Stability against breakup of p π⁺ K⁻ μ⁻

Four point charges move in continuous three-dimensional space, with H = Σ pᵢ²/2mᵢ + Σᵢ<ⱼ qᵢqⱼ/rᵢⱼ and ħ = 1. Particles 1 to 4 are p, K⁻, π⁺, μ⁻, with charges +1, −1, +1, −1 and masses 8.88, 4.672, 1.321, 1 in muon masses, so that energies are in muonic hartree. Only Coulomb forces act, and nothing decays. E is the bottom of the spectrum, at zero total momentum. Labels such as 12 name groups of particles. Is there a bound state, and by how much?

All bounds are rounded outwards (lower ones down, upper ones up). Percentages come from the printed numbers and, except the first trial function's, are rounded down.

By the HVZ theorem the continuum starts at the lowest breakup into two fragments. A trial energy proves binding only against lower bounds on those. A fragment with no attraction counts as 0, and a pair with attraction −g/r and ν = 1/mᵢ + 1/mⱼ has −g²/(2ν). Triples are bounded below by a verified local energy (Barta) or by their pairs. Upper bounds come from Gaussians or from their own breakups. Rounded outwards:
12 (p K⁻): g = 1, ν = 1/8.88 + 1/4.672, energy [−1.530673, −1.530672]
14 (p μ⁻): g = 1, ν = 1/8.88 + 1, energy [−0.449393, −0.449392]
23 (K⁻ π⁺): g = 1, ν = 1/4.672 + 1/1.321, energy [−0.514911, −0.514910]
34 (π⁺ μ⁻): g = 1, ν = 1/1.321 + 1, energy [−0.284576, −0.284575]
123 (p K⁻ π⁺): [−1.533240, −1.530672], not shown to be below its pair 12
124 (p K⁻ μ⁻): [−1.533440, −1.530672], not shown to be below its pair 12
134 (p π⁺ μ⁻): [−0.450285, −0.449392], not shown to be below its pair 14
234 (K⁻ π⁺ μ⁻): [−0.516055, −0.514910], not shown to be below its pair 23

The breakups are:
fragments | their charges | energy
12 + 34 | 0, 0 | [−1.815249, −1.815247]
124 + 3 | −1, +1 | [−1.533440, −1.530672]
123 + 4 | +1, −1 | [−1.533240, −1.530672]
14 + 23 | 0, 0 | [−0.964304, −0.964302]
234 + 1 | −1, +1 | [−0.516055, −0.514910]
134 + 2 | +1, −1 | [−0.450285, −0.449392]
13 + 24 | +2, −2 | 0
The lowest is 12 + 34.

A first trial function is exp(−Σ aᵢⱼrᵢⱼ²), with a₁₂ = 2.7, a₁₄ = 0.0015, a₂₃ = 0.0020, a₃₄ = 0.091 and the rest zero. Its kinetic energy is (3/2)Σaν ≈ (3/2)(2.7 × 0.3267 + 0.0015 × 1.113 + 0.0020 × 0.9710 + 0.091 × 1.757) ≈ 1.568. Each ⟨1/r⟩ is √(8/(πΩ)), where Ω is the pair's resistance in a network of conductances aᵢⱼ: Ω₁₂ = 0.3703, Ω₁₃ = 287.8, Ω₁₄ = 289.4, Ω₂₃ = 287.8, Ω₂₄ = 289.3, Ω₃₄ = 10.89. The potential energy is −2.622 + 0.09406 − 0.09380 − 0.09406 + 0.09382 − 0.4836 ≈ −3.106. The total, about −1.538, is 15% short of −1.815249.

Sums of such Gaussians, with every aᵢⱼ locally optimized as a random search adds terms, under a growing cap on their widths, give in ball arithmetic the upper bounds U. Margins are relative, and rounded down.
Gaussians | U | margin below −1.815249 | seconds
1 | −1.5376 | −15.3% | 0.2
3 | −1.7571 | −3.21% | 0.7
8 | −1.8094 | −0.323% | 1.6
20 | −1.814590 | −0.0364% | 3.5
60 | −1.815139 | −0.00606% | 7.4
200 | −1.815193 | −0.00309% | 23
With one Gaussian, this search didn't improve on the function above.

The best U stays 5.4×10⁻⁵ above the fragments' upper bound, with ⟨r₂₄⟩ = 100 in the last trial state. So no binding is found, though these bounds don't exclude it. A separate splitting of H into triples gives E ≥ −1.8369, so the binding energy is at most 0.0217.